Moment hierarchy for the transverse-field Ising antiferromagnet on a modulated kagome lattice, J = (1, 0.5, 0.2), h = 0.8

Spins 1/2 with Pauli matrices X, Y, Z sit on an infinite kagome lattice with a periodic pattern of couplings. Its 2D cell has twelve sites (A1 to A6, B1 to B6), and B5(1,−1) is B5 shifted by (1,−1) cells. Each cell's 24 bonds form three symmetry classes:
class 1, J₁ = 1: A1–A2, A1–A6, A2–A3, A3–A4, A4–A5, A5–A6 (making hexagons)
class 2, J₂ = 0.5: B1–B5(1,−1), B1–B6(0,−1), B2–B3(−1,0), B2–B4(0,−1), B3–B4(1,−1), B5–B6(−1,0) (making triangles)
class 3, J₃ = 0.2: A1–B2, A1–B5, A2–B1, A2–B2, A3–B1, A3–B3, A4–B3, A4–B6, A5–B4, A5–B6, A6–B4, A6–B5 (making dodecagons)
H = Σ J ZᵢZⱼ − h Σ Xᵢ counts each bond once, with h = 0.8. Bound the ground-state energy per site, e.

Bounds and proved ranges are rounded outwards (lower ends down, upper ends up). Gaps and percentages come from the printed numbers.

Let z₁, z₂, z₃ be the means of ⟨ZZ⟩ over each class and x(A), x(B) those of ⟨X⟩ over each letter's sites. Then e = 0.5 z₁ + 0.25 z₂ + 0.2 z₃ − 0.4 x(A) − 0.4 x(B). A site's X term anticommutes with its half of its bonds, of norm 1.2 at an A site and 0.7 at a B site. Their squares add, so e ≥ −(1/2)√(0.8² + 1.2²) − (1/2)√(0.8² + 0.7²) ≥ −1.2527.

Any state bounds e from above. These repeat a unit along the given cell vectors, perhaps with commuting or disjoint gates on top, so that interval arithmetic can evaluate them on the infinite lattice.
optimized unit | repeated by | e ≤
twelve unentangled spins | (1,0) (0,1) | −0.98 + 10⁻⁶
twelve spins with 24 commuting gates exp(−iθSᶻSᶻ), one a bond, in local axes | (1,0) (0,1) | −1.0129
one 15-site and one 9-site cluster | (1,0) (1,−2) | −1.0165
one 15-site and one 9-site cluster joined by six 4-site gates | (1,0) (1,−2) | −1.0175

The matrix ⟨P†Q⟩ over any list of operators is positive semidefinite in every state. A ground state averaged over symmetries keeps its energy, so entries can be equated under translations and 12 point operations, and many vanish or coincide by spin symmetries and time reversal. Optimizing over the remaining entries, or moments, is a semidefinite program, whose dual certificate is verified in interval arithmetic. Lists are centred on A1 and B1, with 1 included, and reach is the sum of an operator's sites' distances from the centre, in bonds. For example, with A1, A2, B2, A6 as sites 0 to 3, the matrix's real part includes
P \ Q | Z₀ | Z₁ | Z₂ | Z₃ | iY₀
Z₀ | 1 | z₁ | z₃ | z₁ | x(A)
Z₁ | z₁ | 1 | z₃ | ⟨Z₁Z₃⟩ | 0
Z₂ | z₃ | z₃ | 1 | ⟨Z₂Z₃⟩ | 0
Z₃ | z₁ | ⟨Z₁Z₃⟩ | ⟨Z₂Z₃⟩ | 1 | 0
iY₀ | x(A) | 0 | 0 | 0 | 1

rung | operators added (how many at each centre) | moments | e ≥ | relative gap to −1.0175 | uncertified z₁, z₂, z₃, x(A), x(B) | seconds
1 | X, Y, Z to reach 1 (15+15); H's own bond strings to reach 1 (4+4) | 37 | −1.0490 | 3.1% | −0.78, −0.21, −0.04, 0.56, 0.94 | <0.1
2 | X, Y, Z to reach 2 (39+39); H's own bond strings to reach 2 (6+6) | 134 | −1.0358 | 1.8% | −0.79, −0.21, −0.04, 0.52, 0.94 | <0.1
3 | other Pauli strings on bonds to reach 2 (48+48) | 438 | −1.0236 | 0.60% | −0.78, −0.20, −0.02, 0.50, 0.95 | 0.1
4 | products of spins two steps apart to reach 2 (108+108) | 1299 | −1.0210 | 0.34% | −0.78, −0.20, −0.02, 0.50, 0.95 | 0.8
5 | three-spin products to reach 2 (162+162) | 1369 | −1.0207 | 0.31% | −0.78, −0.20, −0.02, 0.50, 0.95 | 1
6 | H's own bond strings to reach 6 (44+44) | 3463 | −1.0183 | 0.079% | −0.78, −0.20, −0.02, 0.49, 0.95 | 10
Three-spin products live on connected triples.

Starting from rung 5's −1.0207, each group of operators is either dropped or extended by one shell:
operators | e ≥ if dropped | next reach (how many) | moments | e ≥ if extended
X, Y, Z | −1.0207 | not run | – | –
H's own bond strings | −1.0207 | 3 (14+14) | 1691 | −1.0201
other Pauli strings on bonds | −1.0207 | not run | – | –
products of spins two steps apart | −1.0211 | not run | – | –
three-spin products | −1.0210 | not run | – | –
Adding other Pauli strings on bonds gained 0.0122 at first, but none of that is lost by dropping them now.

Rung 6 raises the −1.2527 found by hand to −1.0183, with a separate certificate that isn't printed. So −1.0183 ≤ e ≤ −1.0175. Diagonalizing 12 sites with periods (1,0) (0,1) gives an uncertified −1.0179. Minimizing and maximizing a mean under rung 5 and e ≤ −1.0175 bounds it too.
symmetry-averaged mean | rung 6, uncertified | best trial state | proved range
z₁ | −0.778 | −0.777 | −0.852 to −0.692
z₂ | −0.196 | −0.195 | −0.244 to −0.139
z₃ | −0.021 | −0.016 | not run
x(A) | 0.493 | 0.494 | not run
x(B) | 0.947 | 0.948 | 0.909 to 0.976
ZZ on A1–A3 (2 steps) | 0.745 | not run | 0.636 to 0.842
ZZ on A1–B3(−1,0) (2 steps) | 0.007 | not run | −0.118 to 0.130
ZZ on A1–A4 (3 steps) | −0.738 | not run | −0.844 to −0.628
ZZ on A1–A4(−1,0) (3 steps) | 0.016 | not run | not run
ZZ on A1–A4(0,−1) (4 steps) | 0.042 | not run | not run

At other values of h, rung 5 and a state with commuting gates, its repeating unit and angles chosen afresh for each row, give these bounds, beside some of the rung's uncertified means:
h | e ≥ | e ≤ | relative gap | x(A) | x(B) | ZZ on A1–A3
0.2 | −0.6634 | −0.6632 | 0.030% | 0.10 | 0.81 | 0.99
0.4 | −0.7650 | −0.7641 | 0.12% | 0.22 | 0.89 | 0.95
0.6 | −0.8844 | −0.8813 | 0.35% | 0.35 | 0.93 | 0.87
1 | −1.1733 | −1.1590 | 1.2% | 0.64 | 0.96 | 0.59
1.2 | −1.3404 | −1.3208 | 1.5% | 0.76 | 0.97 | 0.41
1.6 | −1.7024 | −1.6919 | 0.62% | 0.88 | 0.98 | 0.20